The 3dπ level of NaHe¹²⁺ at R = 0.5 bohr

An electron in ℝ³ has H = −½Δ − 11/r_A − 2/r_B in atomic units, with A and B fixed 0.5 apart. In ξ = (r_A+r_B)/0.5 and η = (r_B−r_A)/0.5, 3dπ has axial angular momentum m = 1, no node in ξ and one node in η. We enclose the 3dπ eigenvalue E.

Bounds are rounded outwards (lower ones down, upper ones up). Gaps and percentages come from the printed numbers, unless stated otherwise.

At R = 0 the level is the 3d state of charge 13, at −169/18. 2pπ and 3dπ never cross, so at large R they end at −121/8 (n = 2 on A) and −121/18 (n = 3 on A), 3dπ with parabolic numbers n₁ = 0, n₂ = 1. The united-atom series −169/18 − (3718/2835)R² estimates −9.72, without proof.

With E = −8p², 2r_Ar_B(H−E) splits into
X = −∂(ξ²−1)∂ + 1/(ξ²−1) + p²(ξ²−1) − 6.5ξ on ξ > 1 and Y = −∂(1−η²)∂ + 1/(1−η²) + p²(1−η²) − 4.5η on |η| < 1.
Let α be X's lowest eigenvalue, and β Y's second. Both grow with p, and they cancel at the p of 3dπ. So any p and λ with α ≥ λ ≥ −β prove E ≥ −8p², and the reverse inequalities prove the reverse.

For a lower bound take p = 1.09 and λ = −6.89, and put ν = 6.5/2p = 325/109 and x = 2.18(ξ−1). Expand in Laguerre functions, f = √x e^(−x/2) Σ cₖLₖ⁽¹⁾(x), whose squared norms go as the binomials C(k+1,1). X is the diagonal 4.36(k+1) − ν(ν−1) − 6.5, plus D†D with D = x d/dx + x/2 − 216/109, minus 1.09/(x+4.36). D†D is a sum of squares that link neighbouring k. The last term is −1/4 plus more squares, since f²x/(x+4.36) is the minimum of (f−d)² + xd²/4.36 over a second series d with coefficients dₖ. Dropping the squares that reach k ≥ 2 can only lower X + 6.89. It leaves a diagonal tail ≥ 7.31 and this form, exact in the proof and rounded here:
−1.409c₀² + 5.903c₁² + (1.482c₀ + 2c₁)² + 0.25(c₀ − d₀)² + 0.5(c₁ − d₁)² + 0.1147(d₀ − d₁)².
Gaussian elimination, here and below on the exact form, gives the pivots 0.365 (d₀), 0.865 (c₀), 0.571 (d₁), 0.162 (c₁). Each negative one counts an eigenvalue under λ, and with no negative pivot, α ≥ −6.89.

On series Σ (2l+1)uₗPₗ⁽¹⁾(η) of associated Legendre functions, Y − 6.89 has the form Σ C(l+1,2)[(2l+1)(l²+l−11.39)uₗ² + 4.5(l+2)(uₗ−uₗ₊₁)² + 1.1881(l+2)(l+3)(uₗ−uₗ₊₂)²/(2l+3)]. Dropping the squares that reach l ≥ 6 leaves a tail ≥ 30.61 and this symmetric 5×5 band matrix:
l | diagonal | to l+1 | to l+2 | pivot
1 | −11.82 | −13.5 | −2.851 | −11.8
2 | −3.166 | −54 | −10.18 | 12.3
3 | 241.2 | −135 | −23.76 | 31.8
4 | 1190 | −270 | – | 195
5 | 3364 | – | – | 2515
With one negative pivot, β ≥ 6.89 and E ≥ −8(1.09)² ≥ −9.505.

For an upper bound keep every square, but set the coefficients with k ≥ 2 or l ≥ 6 to zero, which can only raise α and β. At p = 1.085, λ = −6.9 and ν = 650/217, X + 6.9 gives
−1.487c₀² + 5.706c₁² + (1.495c₀ + 2c₁)² + 2(0.4954c₁)² + 0.25(c₀ − d₀)² + 0.5(c₁ − d₁)² + 0.1152(d₀ − d₁)² + 0.3456d₁²,
which is about −0.84 at (d₀, c₀, d₁, c₁) = (6, 10, −1, −3), so α < −6.9. Y − 6.9 gives Σ C(l+1,2)[(2l+1)(l²+l−11.4)uₗ² + 4.5(l+2)(uₗ−uₗ₊₁)² + 1.177225(l+2)(l+3)(uₗ−uₗ₊₂)²/(2l+3)]:
l | diagonal | to l+1 | to l+2 | pivot
1 | −11.87 | −13.5 | −2.825 | −11.9
2 | −3.410 | −54 | −10.09 | 11.9
3 | 240.6 | −135 | −23.54 | 25.2
4 | 1234 | −270 | – | −31.8
5 | 3911 | – | – | 9885
With 2 negative pivots, β < 6.9 and E < −9.417.

Keeping N Laguerre and L Legendre terms, and tuning p, gives these bounds on E. The spreads are the distances between the two bounds on α, and on β, at the true p.
N | L | α spread | β spread | lower | upper | gap/(−E) | time
0 | 0 | – | – | −23.9 | none | – | 4 ms
2 | 3 | 0.04 | 1 | −10.7 | −9.3 | 15% | 7 ms
2 | 5 | 0.04 | 0.003 | −9.481 | −9.434 | 0.50% | 9 ms
3 | 5 | 0.0003 | 0.003 | −9.4558 | −9.4519 | 0.041% | 6 ms
3 | 7 | 0.0003 | 7×10⁻⁷ | −9.45234 | −9.45197 | 0.0039% | 7 ms
4 | 7 | 1×10⁻⁵ | 7×10⁻⁷ | −9.452142 | −9.452125 | 0.00018% | 7 ms
5 | 7 | 1×10⁻⁶ | 7×10⁻⁷ | −9.4521340 | −9.4521318 | 2.3×10⁻⁵% | 8 ms
6 | 9 | 1×10⁻⁷ | 4×10⁻¹¹ | −9.45213256 | −9.45213240 | 1.7×10⁻⁶% | 8 ms
The first row, with no squares, solves 4p + 3.25/p − 10.5625/p² = 5.25. With long cuts but one whole group of squares omitted, the bound is −18.4 without 4.5(1−η) (95% too low), −10.9 without D†D (15% too low), −10.6 without p²(1−η²) (12% too low) and −9.57 without the differences of the dₖ (1.2% too low). The estimate −9.72 was 2.8% too low.

Uncertified, the eigenfunctions of X and Y for 3dπ have ⟨ξ⟩ = 2.530, ⟨ξ²⟩ = 7.286, ⟨η⟩ = −0.054 and ⟨η²⟩ = 0.355. So ⟨1/r_A⟩ = 4(2.530 − 0.054)/(7.286 − 0.355) = 1.43, ⟨1/r_B⟩ = 4(2.530 + 0.054)/(7.286 − 0.355) = 1.49. Their unrounded values give ⟨−½Δ⟩ = 9.25 and, by the virial theorem, dE/dR = 0.41.

Going through the components of 3d, cuts that reach a gap of 0.01% before rounding give:
level | ξ, η nodes | p | N | L | E
3dσ | 0, 2 | 1.1 | 3 | 7 | [−10.286, −10.285]
3dπ | 0, 1 | 1.1 | 3 | 6 | [−9.4524, −9.4519]
3dδ | 0, 0 | 1.1 | 2 | 5 | [−8.9330, −8.9324]
This proves 3dσ < 3dπ < 3dδ.